Certified bond orders and charges of 1,2-dihydro-1,2-azaborine in the Hubbard model

The molecule is C₄H₆BN, with the SMILES B1C=CC=CN1. Its six heavy atoms, numbered in that order, have one π orbital each, and the six bonds are 1–2–3–4–5–6 and 1–6. The Hamiltonian is H = −t Σ hᵢⱼ + Σ εᵢnᵢ + U Σ nᵢ↑nᵢ↓, where hᵢⱼ = Σσ (c†ᵢσ cⱼσ + h.c.) hops along a bond. Here t = 1 and U = 1.5, so energies are in units of t. The site energy εᵢ is 1.75 on boron 1, −2.25 on nitrogen 6, and 0 elsewhere.

Consider the lowest state of this finite lattice model with six π electrons and total spin S = Sᶻ = 0, or the equal mixture if there are several. We bound its expectation values of 12 local operators X, such as h₄₅, n₆, n₁↑n₁↓ and S₄·S₅. A bond's order is ⟨hᵢⱼ⟩/2.

Bounds are rounded outwards (lower ones down, upper ones up, after a tiny safety margin that can shift even round values). Ratios and percentages come from the printed numbers.

The Hückel levels are −2.896, −1.524, −0.726, 0.672, 1.470 and 2.504, so six free electrons close a shell below a gap of 1.398. Atom by atom, the frontier orbitals are (0.30, 0.60, 0.14, −0.50, −0.51, 0.14) at −0.726 and (0.19, 0.48, −0.52, −0.13, 0.61, −0.27) at 0.672. A Lanczos vector of spin 0 over 400 determinants shows that the lowest singlet has ⟨H⟩ ≤ −7.8363, against −7.6608 for the best determinant found, a correlation energy of 0.1755. So that singlet's ⟨X⟩ lies between the least and greatest values over all moments that obey its ceiling on ⟨H⟩, make ⟨A†B⟩ a positive semidefinite matrix, and have ⟨A†Z⟩ = 0 for Z = Σnᵢ − 6 and the total Sᶻ and S⁺. They are also invariant under spin rotations. A and B run over 1, cᵢσ, nᵢ, nᵢ↑nᵢ↓, cᵢ↑cᵢ↓ and the spins Sᵢ and the families below, together with adjoints, spin-rotated images and i ↔ j.

level | added | moments | ⟨H⟩ ≥ | room under the ceiling | room/correlation energy | seconds for all X
1 | nᵢ↓cᵢ↑ on the 6 atoms | 162 | −7.9312 | 0.0949 | 54% | 2.1
2 | Sᶻᵢcⱼ↑ + S⁻ᵢcⱼ↓ on the 6 bonds; Sᶻᵢcₖ↑ + S⁻ᵢcₖ↓ on the 6 pairs i, k two bonds apart | 534 | −7.8529 | 0.0166 | 9.5% | 13
3 | c†ᵢσ cⱼσ′ and cᵢσ cⱼσ′ on the 6 bonds; nᵢcⱼ↑ on the 6 bonds; c†ⱼ↓cᵢ↑cᵢ↓ on the 6 bonds | 1260 | −7.8405 | 0.0042 | 2.4% | 77
4 | stationarity conditions, ⟨[H, A†B]⟩ = 0, true of any eigenstate, for A and B of the form cᵢ↑ or nᵢ↓cᵢ↑ | 1260 | −7.8400 | 0.0037 | 2.1% | 75

Each end of each interval on ⟨X⟩ has its own verified certificate.

X | free electrons | level 1 | level 2 | level 3 | level 4 | trial state
h₁₂ | 0.905 | [0.63, 1.31] | [0.83, 1.13] | [0.9048, 1.0489] | [0.9651, 0.9868] | 0.9762
h₁₆ | 0.856 | [0.67, 1.32] | [0.89, 1.16] | [0.9625, 1.0956] | [1.0238, 1.0348] | 1.0296
h₂₃ | 1.543 | [1.07, 1.69] | [1.33, 1.58] | [1.4075, 1.5266] | [1.4558, 1.4804] | 1.4709
h₄₅ | 1.563 | [1.09, 1.70] | [1.35, 1.60] | [1.4242, 1.5425] | [1.4719, 1.4972] | 1.4875
h₅₆ | 0.819 | [0.56, 1.24] | [0.76, 1.05] | [0.8320, 0.9741] | [0.8917, 0.9113] | 0.9017
h₄₅ − h₅₆ | 0.744 | [−0.06, 1.06] | [0.33, 0.80] | [0.4654, 0.6957] | [0.5671, 0.5987] | 0.5858
n₁ | 0.274 | [0.22, 0.59] | [0.313, 0.470] | [0.3477, 0.4260] | [0.3804, 0.3898] | 0.3847
n₆ | 1.766 | [1.47, 1.82] | [1.587, 1.731] | [1.6274, 1.6989] | [1.6612, 1.6688] | 1.6653
n₁↑n₁↓ | 0.019 | [−0.001, 0.083] | [0.010, 0.043] | [0.0168, 0.0334] | [0.0236, 0.0263] | 0.0248
n₆↑n₆↓ | 0.779 | [0.50, 0.82] | [0.612, 0.743] | [0.6494, 0.7142] | [0.6794, 0.6882] | 0.6841
S₄·S₅ | −0.229 | [−0.58, 0.58] | [−0.347, −0.231] | [−0.3210, −0.2646] | [−0.2992, −0.2852] | −0.2916
S₅·S₆ | −0.063 | [−0.43, 0.43] | [−0.137, −0.055] | [−0.1117, −0.0731] | [−0.0968, −0.0851] | −0.0901

Level 2 proves that bond 4–5 has a higher order than 5–6 and that the interaction lowers ⟨S₄·S₅⟩. Subtracting level 4's intervals of h₄₅ and h₅₆ would give [0.5606, 0.6055], 1.42 times as wide as bounding the difference itself. Stationarity narrows the intervals by 70% for S₅·S₆ up to 92% for h₁₆.

A worse trial state raises the ceiling. At level 3 the interval for h₅₆ then grows like this:

ceiling raised by | room | interval | width/√room
0 | 0.0042 | [0.8320, 0.9741] | 2.2
0.004 | 0.0082 | [0.8030, 1.0022] | 2.2
0.01 | 0.0142 | [0.7707, 1.0332] | 2.2
0.06 | 0.0642 | [0.6176, 1.1753] | 2.2

From the first row to the third, the width goes as the room to the power 0.50, near the ½ expected if the least energy at fixed ⟨X⟩ is quadratic in ⟨X⟩.